Is there a bond in the 7iγ state of an electron and the charges 1 and 0.8?

An electron in ℝ³ has H = −½Δ − 1/r_A − 0.8/r_B in atomic units, with A and B fixed R apart. In ξ = (r_A+r_B)/R and η = (r_B−r_A)/R, the level that becomes 7i in the united atom, 7iγ, has axial angular momentum m = 4, no node in ξ and 2 nodes in η. With its energy E(R), does W = E + 0.8/R have a well, or dip under its limit at infinite R?

Bounds are rounded outwards (lower ones down, upper ones up), with the well's depth rounded down and distances after "good to" up. The percentage comes from the printed numbers.

5gγ, 6hγ and 7iγ never cross, so at large R they end at −1/50 (n = 5 on A), −1/72 (n = 6 on A) and −8/625 (n = 5 on B), 7iγ with parabolic numbers n₁ = 0, n₂ = 0. There W ≈ −0.01280 − 1/(5R) + 1875/(4R³) (uncertified), which attracts at long range through the charges 1 and −0.2 of the fragments.

With E = −2p²/R², 2r_Ar_B(H−E) is the sum of X = −∂(ξ²−1)∂ + 16/(ξ²−1) + p²(ξ²−1) − 1.8Rξ on ξ > 1 and Y = −∂(1−η²)∂ + 16/(1−η²) + p²(1−η²) − 0.2Rη on |η| < 1. X's lowest eigenvalue α and Y's third β grow with p and cancel at the level, so 7iγ lies above a trial energy exactly when α + β > 0 there. On Laguerre and Legendre series, X and Y are diagonal plus a sum of squares. Dropping the squares beyond a cut gives exact floors under α and β, and zeroing the coefficients beyond it gives ceilings.
An uncertified scan of the curve suggests three distances, and their energies the trial value W = −0.0144, where p² = 0.4R + 0.0072R²:
R = 60, p² ≈ 49.920: α ≥ −74 and β ≥ 76, so α + β ≥ 2.
R = 80, p² ≈ 78.080: α ≤ −94.86 and β ≤ 94.64, so α + β ≤ −0.22.
R = 100, p² ≈ 112.00: α ≥ −115.13 and β ≥ 115.34, so α + β ≥ 0.21.
So W is under −0.0144 at 80 but above it at 60 and 100, and has a minimum between. Shorter cuts at N Laguerre and L Legendre terms show how many that takes:
N | L | W(60) ≥ | W(80) ≤ | W(100) ≥ | well? | time
2 | 4 | −0.021608 | −0.013037 | −0.038716 | undecided | 10 ms
2 | 6 | −0.016025 | −0.014123 | −0.022473 | undecided | 10 ms
2 | 8 | −0.014424 | −0.014366 | −0.015343 | undecided | 10 ms
3 | 10 | −0.013810 | −0.014442 | −0.014544 | undecided | 20 ms
3 | 12 | −0.013809 | −0.014443 | −0.014377 | yes | 20 ms
4 | 14 | −0.013796 | −0.014444 | −0.014367 | yes | 20 ms

Closer triples narrow it. W(84) is at least 1.9×10⁻⁶ under W(82) and 2.5×10⁻⁶ under W(86). W(83.8) is at least 2.5×10⁻⁸ under W(83.6) and 1.9×10⁻⁸ under W(84). So a minimum lies within 0.2 of 83.8, where W ≤ −0.014454.

Here are more enclosures along 7iγ. The kinetic energy T, and W's slope, which the virial theorem gives as −(W+T)/R from unrounded values, are uncertified.
R | E | W + 8/625 | T | slope
50 | [−0.02863, −0.02862] | [0.00017, 0.00018] | 0.0210 | −0.00017
67 | [−0.02613, −0.02612] | [−0.00139, −0.00137] | 0.0168 | −4.0×10⁻⁵
84 | [−0.02398, −0.02397] | [−0.00166, −0.00164] | 0.0144 | 2×10⁻⁷
100 | [−0.02237, −0.02236] | [−0.00157, −0.00156] | 0.0136 | 7.8×10⁻⁶
130 | [−0.02034, −0.02033] | [−0.00139, −0.00137] | 0.0136 | 4.2×10⁻⁶
210 | [−0.01753, −0.01752] | [−0.00093, −0.00091] | 0.0129 | 4.1×10⁻⁶
300 | [−0.01612, −0.01611] | [−0.00066, −0.00064] | 0.0128 | 2.1×10⁻⁶

To cover the gaps between these points, note that the product RE falls as R grows, with slope −T. So a floor under E at R keeps W ≥ −0.016 inwards as far as (RE + 0.8)/(−0.016):
E(300) ≥ −0.0162 gives RW ≥ −4.06, good to 254.
E(254) ≥ −0.0168 gives RW ≥ −3.4672, good to 217.
E(217) ≥ −0.0174 gives RW ≥ −2.9758, good to 186.
E(186) ≥ −0.0182 gives RW ≥ −2.5852, good to 162.
E(162) ≥ −0.019 gives RW ≥ −2.278, good to 143.
E(143) ≥ −0.0197 gives RW ≥ −2.0171, good to 127.
E(127) ≥ −0.0205 gives RW ≥ −1.8035, good to 113.
E(113) ≥ −0.0214 gives RW ≥ −1.6182, good to 102.
E(102) ≥ −0.0222 gives RW ≥ −1.4644, good to 92.
E(92) ≥ −0.0232 gives RW ≥ −1.3344, good to 83.4.
In all, 18 steps reach 0, the shortest 7.3 long at R = 68.3. W ≥ −0.0147 takes 53 steps (0.8 s). W ≥ −0.0145 takes 123 steps (1.7 s).

So the least W for R ≤ 300 is in [−0.0145, −0.014454], a gap of 2.8% of the depth 0.00165 that comes next. 7iγ is bound by at least 0.00165 hartree (0.044 eV) against −8/625. Multiplying both charges by t, at R/t, multiplies E by t² and the repulsion by t³, so it stays bound for t < 1 + 0.00165×83.8/0.8, which is at least 1.17.